Blume–Emery–Griffiths model on the ruby lattice, with J₁, J₂, J₃, K₁, h and D

The infinite ruby lattice has sites (−1,−1), (2,−1), (1,1), (3,1), (−1,2), (1,3), repeated with periods (5,0) and (0,5), with metric R² = x² + xy + y². Each site has a spin S = 0 or ±1, and H = Σ J SᵢSⱼ + Σ K Sᵢ²Sⱼ² + Σ D Sᵢ² − Σ h Sᵢ, counting each pair once, with couplings labelled by symmetry class.

class | R² | example | pairs per site
1 | 3 | (2,−1) to (1,1) | 1
2 | 4 | (1,1) to (3,1) | 1
3 | 7 | (4,−1) to (1,1) | 1

Bound the ground-state energy per site, E₀, for (J₁, J₂, J₃, K₁, h, D) = (−5, 1, 2, 3, 6, 4), (8, 7, 3, 3, 4, −2), (5, 5, 4, 5, 1, 4) and (5, 5, 3, −1, 21, 4).

With spatial averages M = ⟨S⟩, Q = ⟨S²⟩, C = ⟨SᵢSⱼ⟩ and X = ⟨Sᵢ²Sⱼ²⟩, the energy per site is E = J₁C₁ + J₂C₂ + J₃C₃ + K₁X₁ − hM + DQ. An inequality that holds in every state of a small cluster can be averaged over all the cluster's symmetry images. That makes it a linear constraint on these moments in any configuration, periodic or not. Below, a, b, c, … are the values on a cluster's sites, in order, and brackets give the classes of their pairs. Each step adds a constraint that the last optimum violates, and minimizes E again. The steps were picked from a wider search, with the final certificate known.

For (−5, 1, 2, 3, 6, 4), E = −6M + 4Q − 5C₁ + C₂ + 2C₃ + 3X₁. Term by term, E ≥ −14 at the moments (M, Q, C₁, C₂, C₃, X₁) = (1, 0, 1, −1, −1, 0).
On the site a (1,1), the integer N = a has ⟨N⟩ = M and ⟨N²⟩ = Q, so N(N−1) ≥ 0 gives L₁ = −M + Q ≥ 0. It was −1 at the last optimum; now linear programming gives E ≥ −10 at (1, 1, 1, −1, −1, 0).
On (4,−1), (1,1) [in class 3], (a+b)(a+b−1) ≥ 0 gives L₂ = −M + Q + C₃ ≥ 0. It was −1; now E ≥ −8 at (1, 1, 1, −1, 0, 0).
On (1,1), (3,1) [in class 2], (a+b)(a+b−1) ≥ 0 gives L₃ = −M + Q + C₂ ≥ 0. It was −1; now E ≥ −7 at (1, 1, 1, 0, 0, 0).
On the sites of L₂, (a+b−1)(a+b−2) ≥ 0 gives L₄ = 1 − 3M + Q + C₃ ≥ 0. It was −1; now E ≥ −6 at (1/2, 1/2, 1, 0, 0, 0).
On (2,−1), (1,1) [in class 1], (b−a)(b−a−1) ≥ 0 gives L₅ = Q − C₁ ≥ 0. It was −1/2; now E ≥ −11/2 at (1/2, 1, 1, −1/2, −1/2, 0).
On the sites of L₅, −ab + a²b² ≥ 0 in all 3² states, so L₆ = −C₁ + X₁ ≥ 0. It was −1; now E ≥ −5/2 at (1/2, 1, 1, −1/2, −1/2, 1).
On the sites of L₃, −a − b + ab ≥ −1 in all 3² states, so L₇ = 1 − 2M + C₂ ≥ 0. It was −1/2; now E ≥ −2 at (1/2, 1/2, 1/2, 0, 0, 1/2).
On the equilateral triangle a (1,1), b (3,1), c (1,3) [all pairs in class 2], (a+b+c−1)(a+b+c−2) ≥ 0 gives L₈ = 2 − 9M + 3Q + 6C₂ ≥ 0. It was −1, but (1/2, 5/6, 5/6, 0, −1/3, 5/6) still reaches −2.
On (2,−1), (1,1), (3,1) [ab in class 1; bc in 2; ac in 3], (a−b+c)(a−b+c−1) ≥ 0 gives L₉ = −M + 3Q − 2C₁ − 2C₂ + 2C₃ ≥ 0. It was −1/3; now E ≥ −5/3 at (2/3, 2/3, 2/3, 1/3, 1/3, 2/3).
The certificate is E + 5/3 = 3L₆ + L₇ + (1/3)L₈ + L₉, in which no term is negative. From above, a search of periodic cells suggests S = 0 where x − y ≡ 0 mod 3; otherwise S = +1 (18-site cell). Per cell SᵢSⱼ sums to 12 over 18, 6 over 18 and 6 over 18 pairs, which matches the optimum, so E₀ = −5/3.
Relative to the ordering energy (a uniformly random configuration’s energy minus this one’s), 4 + 5/3 = 17/3, the gap went 218%, 147%, 112%, 94%, 76%, 68%, 15%, 5.9%, 5.9%, 0, and dropping one constraint reopens it to 53% (L₆), 2.9% (L₇), 5.9% (L₈) or 5.9% (L₉). For general couplings the multipliers are (J₁ − 2J₂ − 3J₃ + K₁ + h + D)/2 on L₁, −J₁ − J₃ − K₁ on L₅, K₁ on L₆, h − J₁ − J₂ − J₃ − K₁ − D on L₇, (J₁ + 2J₂ + 2J₃ + K₁ − h + D)/6 on L₈ and J₃/2 on L₉. Varying h alone, the proof holds for 6 ≤ h ≤ 8. Above 8 the structure is beaten by S = +1 everywhere, with moments (1, 1, 1, 1, 1, 1).

For (8, 7, 3, 3, 4, −2), E = −4M − 2Q + 8C₁ + 7C₂ + 3C₃ + 3X₁. With L₁ to L₉, E ≥ −176/9 at (−1/9, 1, −1, −1, −1, 0).
On the sites of L₅, −a² − b² + a²b² ≥ −1 in all 3² states, so L₁₀ = 1 − 2Q + X₁ ≥ 0. It was −1; now E ≥ −17 at (−1/6, 5/6, −1, −1, −1, 2/3).
On the sites of L₉, (2a+2b+c)(2a+2b+c−1) ≥ 0 gives L₁₁ = −5M + 9Q + 8C₁ + 4C₂ + 4C₃ ≥ 0. It was −23/3; now E ≥ −211/18 at (−1/9, 1, −1, −1, 11/18, 1).
On the sites of L₈, (a+b+c)(a+b+c+1) ≥ 0 gives L₁₂ = M + Q + 2C₂ ≥ 0. It was −10/9; now E ≥ −81/8 at (1/6, 1, −1, −7/12, 13/24, 1).
On the sites of L₅, (a+b)(a+b−1) ≥ 0 gives L₁₃ = −M + Q + C₁ ≥ 0. It was −1/6; now E ≥ −235/24 at (1/6, 1, −5/6, −7/12, 5/24, 1).
On the sites of L₈, (a+b+c)(a+b+c−1) ≥ 0 gives L₁₄ = −M + Q + 2C₂ ≥ 0. It was −1/3; now E ≥ −39/4 at (0, 1, −1, −1/2, 1/4, 1).
On the sites of L₉, (3a+3b+c)(3a+3b+c−1) ≥ 0 gives L₁₅ = −7M + 19Q + 18C₁ + 6C₂ + 6C₃ ≥ 0. It was −1/2; now E ≥ −115/12 at (0, 1, −11/12, −1/2, 1/12, 1).
On the sites of L₈, ab + ac + bc ≥ −1 in all 3³ states, so L₁₆ = 1 + 3C₂ ≥ 0. It was −1/2; now E ≥ −349/39 at (1/13, 1, −12/13, −1/3, 1/39, 1).
On the sites of L₉, a² + b² + ab + ac + bc − a²b² ≥ 0 in all 3³ states, so L₁₇ = 2Q + C₁ + C₂ + C₃ − X₁ ≥ 0. It was −3/13; now E ≥ −25/3 at (0, 1, −1, −1/3, 1/3, 1).
The certificate is E + 25/3 = 6L₁₀ + 4L₁₃ + (4/3)L₁₆ + 3L₁₇ + (1 + C₁). Take S = −1 where y ≡ 1, 4, 7, 8 mod 10; otherwise S = +1 (12-site cell). Per cell SᵢSⱼ sums to −12 over 12, −4 over 12 and 4 over 12 pairs, which matches the optimum, so E₀ = −25/3.
Relative to the ordering energy, 25/3, the gap went 135%, 104%, 41%, 22%, 18%, 17%, 15%, 7.4%, 0, and dropping one constraint reopens it to 43% (L₁₀), 8.7% (L₁₃), 8.0% (L₁₆) or 7.4% (L₁₇). The simpler choice of S = −1 at (2,−1), (3,1); S = +1 at (−1,2), (1,3); otherwise S = 0, with periods (5,0), (0,5) (6-site cell) has moments (0, 2/3, −1/3, −1/3, 2/3, 1/3), so the certificate's nonzero terms are L₁₃ = 1/3, L₁₇ = 1 and 1 + C₁ = 2/3, and it lies 4·(1/3) + 3·1 + 2/3 = 5 above the lower bound.

For (5, 5, 4, 5, 1, 4), E = −M + 4Q + 5C₁ + 5C₂ + 4C₃ + 5X₁. With L₁ to L₁₇, E ≥ −33/14 at (−1/14, 1/2, −3/14, −3/14, −4/7, 0).
On the sites of L₂, (a+b)(a+b+1) ≥ 0 gives L₁₈ = M + Q + C₃ ≥ 0. It was −1/7; now E ≥ −35/16 at (0, 1/2, −3/16, −1/4, −1/2, 0).
On the sites of L₅, ab + a²b² ≥ 0 in all 3² states, so L₁₉ = C₁ + X₁ ≥ 0. It was −3/16; now E ≥ −10/7 at (0, 4/7, −1/7, −2/7, −4/7, 1/7).
On the sites of L₉, 2c² + ab + 2ac + 2bc + a²b² ≥ 0 in all 3³ states, so L₂₀ = 2Q + C₁ + 2C₂ + 2C₃ + X₁ ≥ 0. It was −4/7; now E ≥ −8/19 at (4/19, 12/19, −5/19, −4/19, −8/19, 5/19).
On the rectangle a (2,−1), b (4,−1), c (1,1), d (3,1) [ac, bd in 1; ab, cd in 2; ad, bc in 3], N = a+b+c+d has ⟨N⟩ = 4M and ⟨N²⟩ = 4Q + 4C₁ + 4C₂ + 4C₃, so N(N−1) ≥ 0 gives L₂₁ = −M + Q + C₁ + C₂ + C₃ ≥ 0. It was −9/19; now E ≥ −1/4 at (0, 1/2, 0, −1/4, −1/4, 0).
The certificate is E + 1/4 = (1/4)L₁₀ + (1/2)L₁₂ + (9/4)L₁₉ + (5/4)L₂₀ + (3/2)L₂₁ + (5/4)X₁. Take S = −1 at (3,−4), (−1,−3), (−6,−1), (4,−1), (−2,1), (−6,2), (1,3), (4,4), (−2,6); S = +1 at (2,−6), (1,−2), (−3,−1), (7,−1), (1,1), (4,2), (−4,3), (−4,6), (1,6); otherwise S = 0, with periods (10,−10), (5,10) (36-site cell). Per cell SᵢSⱼ sums to 0 over 36, −8 over 36 and −10 over 36 pairs, and the moments are (0, 1/2, 0, −2/9, −5/18, 0), so −1/4 ≤ E₀ ≤ −2/9. The gap, (1/2)·(1/18) = 1/36, comes from L₁₂ = 1/18. The search did not close it.
Relative to the ordering energy, 44/9 + 2/9 = 46/9, the gap went 42%, 38%, 24%, 3.9%, 0.54%, and dropping one constraint widens it to 2.2% (L₁₀), 25% (L₁₉), 5.4% (L₂₀) or 3.9% (L₂₁). Dropping just L₁₂ costs nothing. The simpler choice of S = −1 at (1,1), (2,4); S = +1 at (3,1), (−1,4); otherwise S = 0, with periods (5,0), (−5,10) (12-site cell) has moments (0, 1/3, 0, −1/6, −1/6, 0), so the certificate's nonzero term is L₁₀ = 1/3, and it lies (1/4)·(1/3) = 1/12 above the lower bound.

For (5, 5, 3, −1, 21, 4), E = −21M + 4Q + 5C₁ + 5C₂ + 3C₃ − X₁. With L₁ to L₂₁, E ≥ −56/5 at (3/5, 1, −2/5, 1/5, −1/5, 1).
On the sites of L₅, −a − b + a² + b² + ab − a²b² ≥ 0 in all 3² states, so L₂₂ = −2M + 2Q + C₁ − X₁ ≥ 0. It was −3/5; now E ≥ −9 at (1/2, 1, 0, 0, −1/2, 1).
On the sites of L₂₁, N = a+b+c+d has ⟨N⟩ = 4M and ⟨N²⟩ = 4Q + 4C₁ + 4C₂ + 4C₃, so (N−2)(N−3) ≥ 0 gives L₂₃ = 3 − 10M + 2Q + 2C₁ + 2C₂ + 2C₃ ≥ 0. It was −1; now E ≥ −31/4 at (3/8, 1, −1/4, −1/4, −1/8, 1).
On the sites of L₂₁, N = a+b+c+d has ⟨N⟩ = 4M and ⟨N²⟩ = 4Q + 4C₁ + 4C₂ + 4C₃, so (N−1)(N−2) ≥ 0 gives L₂₄ = 1 − 6M + 2Q + 2C₁ + 2C₂ + 2C₃ ≥ 0. It was −1/2; now E ≥ −15/2 at (1/2, 1, 0, 0, 0, 1).
The certificate is E + 15/2 = 2L₇ + L₁₀ + 2L₂₂ + L₂₃ + (1/2)L₂₄ + (1 − Q). Take S = −1 at (−1,−3), (3,1), (−1,4); otherwise S = +1, with periods (5,0), (−5,10) (12-site cell). Per cell SᵢSⱼ sums to 0 over 12, 0 over 12 and 0 over 12 pairs, which matches the optimum, so E₀ = −15/2.
Relative to the ordering energy, 20/9 + 15/2 = 175/18, the gap went 38%, 15%, 2.6%, 0, and dropping one constraint reopens it to 1.7% (L₇), 5.1% (L₁₀), 10% (L₂₂), 5.1% (L₂₃) or 2.6% (L₂₄). As C₂ = L₇ − (1/2)L₂₃ + (1/2)L₂₄, any configuration within ε of E₀ has −(1/2)ε ≤ C₂ ≤ ε.

The searches whose results were kept took 0.3 s.